Temple and Schur bounds for Ni₃Cr₂ as a ring of 5

Sites 1, 2, 4 are Ni²⁺ (s = 1); sites 3, 5 are Cr³⁺ (s = 3/2). H = Σ J Sᵢ·Sⱼ over 5 bonds (model values, cm⁻¹):
J = 25 on 2–3
J = 24 on 1–5
J = 20 on 3–4
J = 15 on 4–5
J = −8 on 1–2
Bound E(S), the lowest energy of total spin S, and find the ground state's spin.

Bounds are rounded outwards (lower ones down, upper ones up), and the squared elements w and the terms of Schur's sum are rounded up. Errors and differences come from the printed numbers.

With S(…) summing spins, H is H₀ = 24 S₁·S₅ + 20 S(2,4)·S₃ plus V = −8 S₁·S₂ + 5 S₂·S₃ + 15 S₄·S₅. If S(1,5), S(2,4) and S(2,3,4) have spins a, b and c, H₀ has Kambe's levels ε = 12 a(a+1) − 10 b(b+1) + 10 c(c+1) − 106.5. Piece by piece,
  −8 S₁·S₂ ≥ −8×1×1 = −8
  5 S₂·S₃ ≥ −5×1×(3/2 + 1) = −12.5
  15 S₄·S₅ ≥ −15×1×(3/2 + 1) = −37.5
So V ≥ −8 − 12.5 − 37.5 = −58.

By Weyl, a sector's nth level is at least its nth ε − 58; ρ is this bound for n = 2. Its first Kambe state has ⟨H⟩ = η ≥ E, where each bond of V adds J × projection factors × the dot product of the groups it joins. V's squared elements w to other states follow from 6j symbols, and only nonzero ones are listed. Temple gives E ≥ η − Σw/(ρ − η) if η < ρ. The Schur complement gives E ≥ L if L < ρ and Σ w/(ε − 58 − L) ≤ η − L.

S = 0, 7 multiplets: (a, b, c) = (1/2, 2, 1/2) at ε = −150, (1/2, 1, 1/2) at −110, (3/2, 2, 3/2) at −84, (3/2, 1, 3/2) at −44, …
  η = −150 − 8×(−2/3)×(−3/4) + 5×(1/2)×(−9/2) + 15×(5/3)×(−3/4) = −184, and ρ = −168.
  To (1/2, 1, 1/2) at −110: w = (−2×8 + 3×5 + 5×15)²×5/144 < 190.2
  To (3/2, 2, 3/2) at −84: w = (−8 − 15)²×5/8 < 330.7
  To (3/2, 1, 3/2) at −44: w = (−8 + 15)²×5/72 < 3.403
  Temple: E ≥ −184 − 524.303/16 ≥ −216.77, worse than Weyl's −208.
  Schur: L = −196.71 works, as 190.2/28.71 + 330.7/54.71 + 3.403/94.71 ≤ 6.625 + 6.045 + 0.036 = 12.706 ≤ 12.71.

S = 1, 18 multiplets: (a, b, c) = (1/2, 2, 1/2) at ε = −150, (1/2, 2, 3/2) at −120, (3/2, 2, 1/2) at −114, (1/2, 1, 1/2) at −110, …
  η = −150 − 8×(−2/3)×(1/4) + 5×(1/2)×(−9/2) + 15×(5/3)×(1/4) = −461/3, between −153.6667 and −153.6666, and ρ = −178.
  To (1/2, 2, 3/2) at −120: w = (−2×8 − 5×15)²×1/36 < 230.03
  To (3/2, 2, 1/2) at −114: w = (−8 − 15)²×5/9 < 293.89
  To (1/2, 1, 1/2) at −110: w = (−2×8 − 9×5 + 5×15)²×5/1296 < 0.75618
  To (3/2, 2, 3/2) at −84: w = (−8 − 15)²×25/72 < 183.69
  To (1/2, 1, 3/2) at −80: w = (−2×8 + 5×15)²×1/324 < 10.744
  To (3/2, 1, 1/2) at −74: w = (−8 + 15)²×25/81 < 15.124
  To (3/2, 1, 3/2) at −44: w = (−8 + 15)²×25/648 < 1.8905
  Temple fails, as η ≥ ρ.
  Schur: L = −191.03 works, as 230.03/13.03 + 293.89/19.03 + 0.75618/23.03 + 183.69/49.03 + 10.744/53.03 + 15.124/59.03 + 1.8905/89.03 ≤ 17.6539 + 15.4436 + 0.0329 + 3.7465 + 0.2027 + 0.2563 + 0.0213 = 37.3572 ≤ 37.3633.

S = 2, 21 multiplets: (a, b, c) = (1/2, 2, 3/2) at ε = −120, (3/2, 2, 1/2) at −114, (3/2, 2, 3/2) at −84, (1/2, 1, 3/2) at −80, …
  η = −120 − 8×(−2/3)×(2/5)×(3/4) + 5×(1/2)×(−3) + 15×(2/5)×(5/3)×(3/4) = −118.4, and ρ = −172.
  To (3/2, 2, 1/2) at −114: w = (−8 − 15)²×5/16 < 165.4
  To (3/2, 2, 3/2) at −84: w = (−8 − 15)²×2/5 = 211.6
  To (1/2, 1, 3/2) at −80: w = (−2×8 − 15×5 + 5×15)²×1/225 < 1.138
  To (3/2, 1, 1/2) at −74: w = (−8 + 15)²×25/144 < 8.507
  To (1/2, 2, 5/2) at −70: w = (−2×8 − 5×15)²×7/300 < 193.3
  To (3/2, 1, 3/2) at −44: w = (−8 + 15)²×8/45 < 8.712
  To (3/2, 2, 5/2) at −34: w = (−8 − 15)²×49/240 < 108.1
  To (1/2, 1, 5/2) at −30: w = (−2×8 + 5×15)²×1/900 < 3.868
  To (3/2, 1, 5/2) at 6: w = (−8 + 15)²×7/720 < 0.4764
  Temple fails, as η ≥ ρ.
  Schur: L = −175.66 works, as 165.4/3.66 + 211.6/33.66 + 1.138/37.66 + 8.507/43.66 + 193.3/47.66 + 8.712/73.66 + 108.1/83.66 + 3.868/87.66 + 0.4764/123.66 ≤ 45.192 + 6.287 + 0.031 + 0.195 + 4.056 + 0.119 + 1.293 + 0.045 + 0.004 = 57.222 ≤ 57.26.

Diagonalization certifies −190.4260 ≤ E(0) ≤ −190.4259. Errors from that upper end, relative to η − E ≈ −184 + 190.4259 = 6.4259, with Schur and Ritz keeping the lowest Kambe states exactly:
  Weyl: ≥ −208 (273%)
  Temple: ≥ −216.77 (410%)
  1 state: ≥ −196.71 (97.8%), ≤ −184 (100%)
  2 states: ≥ −192.53 (33%), ≤ −186.44 (62%)
  3 states: ≥ −190.67 (3.8%), ≤ −189.93 (7.7%)
  5 states: ≥ −190.4330 (0.11%), ≤ −190.392 (0.53%)
  6 states: ≥ −190.4267 (0.012%), ≤ −190.4230 (0.045%)
Second-order perturbation theory, −184 − 190.2/40 − 330.7/66 − 3.403/106 ≈ −193.80, is too low by 53% of η − E.

For other spins Weyl gives E(3) ≥ −142 from (3/2, 2, 3/2), E(4) ≥ −92 from (3/2, 2, 5/2), E(5) ≥ −32 from (5/2, 2, 5/2), and no less for the rest. That leaves S = 0 and 1 open. With every sector diagonalized, E(0) ≤ −190.4259 and any other spin has E ≥ −174.767, so 0 is lowest, by at least 15.6589 cm⁻¹.